The hyperfine ground state of a donor with 37 nuclei

A spin 1/2, S₁, has H = Σ A S₁·I (model values, MHz) with 1 × ³¹P (I = 1/2, A = 30), 6 × ²⁹Si (I = 1/2, A = 15), 6 × ²⁹Si (I = 1/2, A = 12), 12 × ²⁹Si (I = 1/2, A = 3) and 12 × ²⁹Si (I = 1/2, A = 1). Bound the lowest energy E₀.

Bounds are rounded outwards (lower ones down, upper ones up), term by term in the sums for δ. Errors come from the printed bounds.

E₀ is at least the sum of the minima of H's parts, and for spins a ≤ b a dot product lies between −a(b+1) and ab. Nucleus by nucleus, E₀ ≥ −30×(1/2)×(1/2 + 1) − 6×15×(1/2)×(1/2 + 1) − 6×12×(1/2)×(1/2 + 1) − 12×3×(1/2)×(1/2 + 1) − 12×1×(1/2)×(1/2 + 1) = −180.

Call the groups' total spins S₂ to S₆. A star of bonds has no sign problem, so by Perron–Frobenius the ground state has each at its largest size, K = 1/2 for S₂, 6×1/2 = 3 for S₃, 6×1/2 = 3 for S₄, 12×1/2 = 6 for S₅ and 12×1/2 = 6 for S₆. Lieb–Mattis gives its total spin, S = |1/2 + 3 + 3 + 6 + 6 − 1/2| = 18. The collinear state gives E₀ ≤ −(1/2)×(30×1/2 + 15×3 + 12×3 + 3×6 + 1×6) = −60, and group by group E₀ ≥ −30×(1/2)×(1/2 + 1) − 15×(1/2)×(3 + 1) − 12×(1/2)×(3 + 1) − 3×(1/2)×(6 + 1) − 1×(1/2)×(6 + 1) = −90.5.

Slice the couplings into nested layers, each with one coupling to a sum of spins S(…):
  15 S₁·S₂ ≥ −15×(1/2)×(1/2 + 1) = −11.25
  3 S₁·S(2,3) ≥ −3×(1/2)×(7/2 + 1) = −6.75
  9 S₁·S(2,3,4) ≥ −9×(1/2)×(13/2 + 1) = −33.75
  2 S₁·S(2,3,4,5) ≥ −2×(1/2)×(25/2 + 1) = −13.5
  S₁·S(2…6) ≥ −1×(1/2)×(37/2 + 1) = −9.75
So E₀ ≥ −75.

For spin 1/2 and A > 0 the ground state has every group up and the central spin down, mixed with single flip-flops. Its energy is −ΣAK/2 − δ, where the secular equation reads δ = Σ A²K/(2ΣAK + 2δ − A). Here 2ΣAK = 240 and A²K = 30²×1/2 = 450, 15²×3 = 675, 12²×3 = 432, 3²×6 = 54, 1²×6 = 6. The right side falls with δ, so upper and lower bounds alternate, starting from half the largest A:
  δ ≤ 15 gives δ ≥ 450/240 + 675/255 + 432/258 + 54/267 + 6/269 ≥ 1.875 + 2.647 + 1.674 + 0.202 + 0.022 = 6.42
  δ ≥ 6.42 gives δ ≤ 450/222.84 + 675/237.84 + 432/240.84 + 54/249.84 + 6/251.84 ≤ 2.02 + 2.839 + 1.794 + 0.217 + 0.024 = 6.894
  δ ≤ 6.894 gives δ ≥ 450/223.788 + 675/238.788 + 432/241.788 + 54/250.788 + 6/252.788 ≥ 2.0108 + 2.8267 + 1.7866 + 0.2153 + 0.0237 = 6.8631
  δ ≥ 6.8631 gives δ ≤ 450/223.7262 + 675/238.7262 + 432/241.7262 + 54/250.7262 + 6/252.7262 ≤ 2.0114 + 2.8276 + 1.7872 + 0.2154 + 0.0238 = 6.8654
So E₀ ≥ −(240/4 + 6.8654) = −66.8654, and E₀ ≤ −66.8631.

From above, couple spins of sizes a and b to c (a ⊗ b → c), step by step. In a coupled state Sᵢ acts as gᵢS(X) (projection theorem), with g = 1 at first. Joining X to Y adds the energy G times the product S(X)·S(Y), where G = Σ A gᵢgⱼ over the bonds between them:
  Align S(2,3,4) to 13/2: g = 1/13 for spin 1/2 and 6/13 for spin 3.
  Align S(5,6) to 12: g = 1/2.
  S₁ with S(2,3,4), 1/2 ⊗ 13/2 → 6: product (42 − 0.75 − 48.75)/2 = −3.75, G = 30×(1/13) + 15×(6/13) + 12×(6/13) = 192/13, energy −720/13; g scales by (0.75 − 3.75)/42 = −1/14 and 15/14.
  S(1,2,3,4) with S(5,6), 6 ⊗ 12 → 18: product (342 − 42 − 156)/2 = 72, G = 3×(−1/14)×(1/2) + 1×(−1/14)×(1/2) = −1/7, energy −72/7.
So E₀ ≤ −720/13 − 72/7 = −5976/91, with S = 18.

Diagonalizing 6 states certifies −66.8651 ≤ E₀ ≤ −66.8650 MHz. Measured from the upper end, and relative to the 6.865 that it gains below the collinear state, the errors are 1648% for nuclei, 344% for groups, 118% for layers, <0.01% for δ's lower bound on E₀ and 17% for the coupled state. At total Sᶻ = 18, ⟨Sᶻ⟩ ≈ −0.445 for S₁, 0.483 for S₂, 2.978 for S₃, 2.986 for S₄, 5.998 for S₅ and 6.000 for S₆.